Bounds on ground-state correlations in the spinless t–V model on a chain with four-rings, hexagons and four sites per cell at n = 1/2

Spinless fermions move on an infinite one-dimensional lattice with sites A, B, C and D in each cell. Each cell's bonds, with the far end's cell offset in brackets, are of five types:
  α: A–D, B–C
  β: B–D
  γ: A–C(1)
  δ: C–A(1)
  ζ: D–B(1)
Each site has three bonds.

  H = Σ_bonds [−t T_ij + V q_i q_j],

with T_ij = c†_i c_j + h.c. and q_i = n_i − ½. Here t = 1 and V = 2. There are n = 1/2 fermions per site, or 2 per cell, and e is the ground-state energy per site. What can be proved about ⟨q(C0) q(A1)⟩ and ⟨T(A0,C1)⟩ and about other local means, in any ground state averaged over the translations and point symmetries of H? Sites are named by position, so B1 is site B of cell 1.

Bounds and proved ranges are rounded outwards (lower ends down, upper ends up). Percentages and ratios come from the printed numbers.

Averaging also over the particle–hole symmetry changes none of the means bounded here. The state's expectation values (moments) have the given density, and obey four more kinds of constraint. Minimizing and maximizing a mean over all symmetric moments that do so is a semidefinite program, whose dual certifies the range.

Positivity: ⟨O†O⟩ ≥ 0 for every O on one bond, and for all linear combinations of the following. Operators are taken from windows: those of radius 0 to 4, counted in bonds, around the site B0 hold 1, 4, 9, 15 and 21 sites. The largest supplies c_i. That of radius 3 supplies n_i; c†_i c_j; c_i c_j; q_i c_j. Here a pair i, j is a bond. Adjoints are included. Positivity is also imposed for all O on the sites A0 D0 B1 C1 D1 A2. These involve 582 moments and give e ≥ −1.1156.

Energy: a ground state lies below every trial state. Uncorrelated sites, filled at random, have energy 0. A Hartree–Fock state (densities that differ by up to 0.76 on equivalent sites) gives e ≤ −1.0627. Matrix-product states of bond dimension 16, 40 and 100 give e ≤ −1.0677, −1.0685 and −1.0686. So the moments' energy is held below −1.0686.

Stationarity: ⟨[H, O]⟩ = 0 for every number-conserving O. A search among O of low degree gave 26 independent equations with no new moments, raising the bound to −1.1142.

Stability: the state is a ground state of H − μN for some chemical potential μ, so ⟨O†[H − μN, O]⟩ ≥ 0. This is imposed for linear combinations of one-site operators from the window of radius 3. Particle–hole symmetry allows μ = 0, so they may add or remove particles. For Hermitian O it is the sum rule ⟨[O, [H, O]]⟩ ≥ 0:
  O = q(C1) gives ⟨T(B1,C1)⟩ + ⟨T(C1,A2)⟩ + ⟨T(A0,C1)⟩ ≥ 0.

The table has the proved ranges as constraints are added, and then as some are weakened again.
constraints | ⟨q(C0) q(A1)⟩ | ⟨T(A0,C1)⟩ | seconds
single bonds and energy | −0.250 to 0.250 | −1.000 to 1.000 | <0.1
positivity and energy | −0.236 to −0.076 | −0.027 to 0.726 | 1
+ stationarity | −0.213 to −0.086 | 0.055 to 0.627 | 2
+ stability | −0.213 to −0.086 | 0.055 to 0.627 | 2
all four, with the mean-field ceiling −1.0627 | −0.215 to −0.076 | 0.036 to 0.644 | 2
no energy ceiling | −0.249 to 0.140 | −0.219 to 0.941 | 1
no energy ceiling and no stability | −0.250 to 0.250 | −0.935 to 0.946 | 1
For ⟨q(C0) q(A1)⟩, stationarity narrows the range by 21%. With no ceiling it is 3.1 times as wide, and there stability cuts 22% of the range. For ⟨T(A0,C1)⟩, stationarity narrows the range by 24%. With no ceiling it is 2.0 times as wide, and there stability cuts 38% of the range.

With all constraints, the proved ranges are these, beside uncertified values.
mean | bonds apart | proved range | best trial state | mean field
⟨T(A0,C1)⟩ | 1 | 0.055 to 0.627 | 0.334 | 0.334
⟨T(D0,B1)⟩ | 1 | 0.085 to 0.636 | 0.341 | 0.338
⟨T(B0,D0)⟩ | 1 | 0.188 to 0.699 | 0.428 | 0.402
⟨T(C0,A1)⟩ | 1 | 0.180 to 0.704 | 0.426 | 0.400
⟨T(A0,D0)⟩ | 1 | 0.145 to 0.569 | 0.348 | 0.341
⟨q(C0) q(A1)⟩ | 1 | −0.213 to −0.086 | −0.182 | −0.183
⟨q(A0) q(C1)⟩ | 1 | −0.210 to −0.056 | −0.164 | −0.170
⟨q(B0) q(D0)⟩ | 1 | −0.212 to −0.079 | −0.181 | −0.182
⟨q(D0) q(B1)⟩ | 1 | −0.211 to −0.058 | −0.165 | −0.170
⟨q(A0) q(D0)⟩ | 1 | −0.200 to −0.081 | −0.166 | −0.171
⟨q(A0) q(A2)⟩ | 2 | −0.013 to 0.179 | 0.134 | 0.142
⟨q(B0) q(A1)⟩ | 2 | 0.017 to 0.170 | 0.135 | 0.141
⟨q(B0) q(B1)⟩ | 2 | −0.006 to 0.176 | 0.134 | 0.141
⟨q(A0) q(B0)⟩ | 2 | 0.008 to 0.170 | 0.135 | 0.141
⟨q(A0) q(B1)⟩ | 2 | 0.036 to 0.160 | 0.131 | 0.138

The ranges exclude none of the mean-field values. The energy itself is known to 4.3% of the 1.0686 gained over the uncorrelated sites: −1.1142 ≤ e ≤ −1.0686.